BC₃²²⁺ as a chain of two pairs: a lower bound from the local energy of a combination of Slater functions

An electron moves around these fixed nuclei, with positions (x, y, z) in bohr:
  1: charge 5 at (0, 0, −0.391)
  2: charge 6 at (0, 0, −0.191)
  3: charge 6 at (0, 0, 0.109)
  4: charge 6 at (0, 0, 0.309)
E is the ground-state energy. In atomic units, without the constant repulsion between the nuclei, H = −∇²/2 + V, where V is the sum over the nuclei of −(charge)/(distance from the nucleus). Write Δ for ∇².
A variational calculation with many Gaussians gives E ≈ −77.30 (computed). The task is to prove a lower bound without a basis set.

Terms that are alike share a coefficient, and are written as sums:
  Σ is over all the nuclei
  Σ_B is over nucleus 2
  Σ_C is over nucleus 3
  Σ_L is over the pair (3, 4), 0.20 apart
  Σ_M is over the pair (2, 3), 0.30 apart
Inside a sum, a is the electron's distance from the first nucleus and b from the second. So |∇a| = 1 and Δa = 2/a, and c = ∇a·∇b is the cosine of the angle between the directions to the two nuclei. Also r² = x² + y² + z².

For a positive function P, which may have cusps but no kink across a surface, the local energy of φ = P is
  W = Hφ/φ = V − ΔP/(2P).
For any state ψ, integration by parts gives ⟨ψ|H − W|ψ⟩ = ∫|∇ψ − ψ∇φ/φ|²/2 ≥ 0, so E ≥ inf W (Barta's inequality). If P is a linear combination of fixed functions, W ≥ a given bound is one linear constraint on the coefficients for each point, so the best bound comes from linear programs, and needs no integrals. Only a few constraints are active. Adding a multiple of f to P changes W at the rate ((V − W)f − Δf/2)/P. The sum of these rates, weighted by the active constraints' Lagrange multipliers, is the rate at which the best bound starts to change, so it gives the coefficient's sign. The exception is an f that outgrows P far away, as a negative coefficient would then make P negative. Limits are for ε → 0⁺. Where W diverges, the constraint is that its leading coefficient is not negative, and the rates are those of that coefficient. The rates use the printed coefficients. Multipliers and optimized values are only computed. The multipliers add up to 1, apart from those where W diverges, and negligible ones are left out. “Proved” means that P > 0 and W ≥ the bound were verified for all configurations by interval arithmetic on boxes, with 1/r as a coordinate far away, and with each pole bounded through its coefficient. Proved bounds are rounded down, and the gaps and their percentages come from the bounds and E as printed.

Far away, W tends to −k²/2 if P falls off as exp(−kr), so the bound can only approach E if k ≤ √(−2E) ≈ 12.4. Start with equal orbitals on all the nuclei, P = Σ(exp(−10a)). At a nucleus, W has a pole with coefficient 10/P minus the charge. For one nucleus of each kind:
  nucleus 1: P ≈ 1.143, coefficient 3.749
  nucleus 2: P ≈ 1.192, coefficient 2.389
  nucleus 3: P ≈ 1.192, coefficient 2.389
  nucleus 4: P ≈ 1.143, coefficient 2.749
No pole is negative, and E ≥ −100 is proved, which leaves a gap of 23 to the computed E. W is lowest at (0, 0, −0.04), 0.15 from nuclei 2 and 3, which is constraint (1).

Each new term comes from a scan of simple ones, with exponents and constants sized from the variational calculation. Every candidate in turn is added, with all the coefficients roughly optimized, and is set aside if that fails or makes them very large. One of the rest is picked by how close its bound comes to the computed E, with a penalty for a long formula. The other candidates shown are sampled afterwards, favouring those that gain, but leaving out any that beat it or nearly tie. Pairs of the candidates shown are tried too, though some may be skipped. A pair is kept only if it looks clearly better than those tried that include the term picked and have no tiny coefficient. These tries are reported only when they are adopted.

Round 1. About 120 candidates are tried for a term βf, including these:
  f = Σ_L((a + b) exp(−5a − 5b)), Δf = Σ_L((2/a + 2/b − 40 − 10a/b − 10b/a + 50a + 50b − 20c + 50ac + 50bc) exp(−5a − 5b)). It outgrows P far away, so β ≥ 0.
  f = Σ_L(exp(−2a − 8b)), Δf = Σ_L((−4/a − 16/b + 68 + 32c) exp(−2a − 8b)).
  f = Σ_C(a exp(−10a)), Δf = Σ_C((2/a − 40 + 100a) exp(−10a)). It outgrows P far away, so β ≥ 0.
  f = Σ_B(a exp(−30a)), Δf = Σ_B((2/a − 120 + 900a) exp(−30a)).
  f = Σ_M(a² exp(−10b)), Δf = Σ_M((6 − 20a²/b + 100a² − 40ac) exp(−10b)). It outgrows P far away, so β ≥ 0.
  f = Σ_M((a + b)² exp(−5a − 5b)), Δf = Σ_M((4(a + b)/a − 10(a + b)²/a + 4(a + b)/b − 10(a + b)²/b + 4(1 + c) − 40(1 + c)(a + b) + 50(1 + c)(a + b)²) exp(−5a − 5b)). It outgrows P far away, so β ≥ 0.
With all the coefficients optimized again:
  f | rate at (1) | best β | bound
  Σ_L((a + b) exp(−5a − 5b)) | 0.54 | 0.77 | −98.9
  Σ_L(exp(−2a − 8b)) | −2.3 | −0.19 | −98.9
  Σ_C(a exp(−10a)) | 1.8 | 2.8 | −95.5
  Σ_B(a exp(−30a)) | −0.35 | −6.8 | −96.9
  Σ_M(a² exp(−10b)) | −2.6 | no gain (meaning under about 1% of what is left to gain)
  Σ_M((a + b)² exp(−5a − 5b)) | −1.4 | no gain
Keep Σ_C(a exp(−10a)), so that P = Σ(exp(−10a)) + β Σ_C(a exp(−10a)).
With β = 2.8, E ≥ −95.5 is proved, which leaves a gap of 18.
At the optimum, the active constraints are:
  (1) (0, 0, 0.2), 0.091 from nucleus 3: multiplier 0.96
  (2) (0, 0, −0.05), 0.14 from nucleus 2: multiplier 0.04
One more step was tried here, but is left out, as it gained little or was not proved.

Round 2. So far k = 10. Try other values in P = Σ(exp(−ka)) + β Σ_C(a exp(−ka)), optimizing the coefficients for each:
  k = 8.9: −96.9
  k = 9.9: −95.7
  k = 10: −95.5
  k = 11: −96.6
  k = 12: −98.5
So k stays at 10.
The search went further, but those steps are left out, as each gained little or was not proved.

In all, P = Σ(exp(−10a)) + 2.8 Σ_C(a exp(−10a))
gives E ≥ −95.5. The gap is 24% of the binding energy, −E.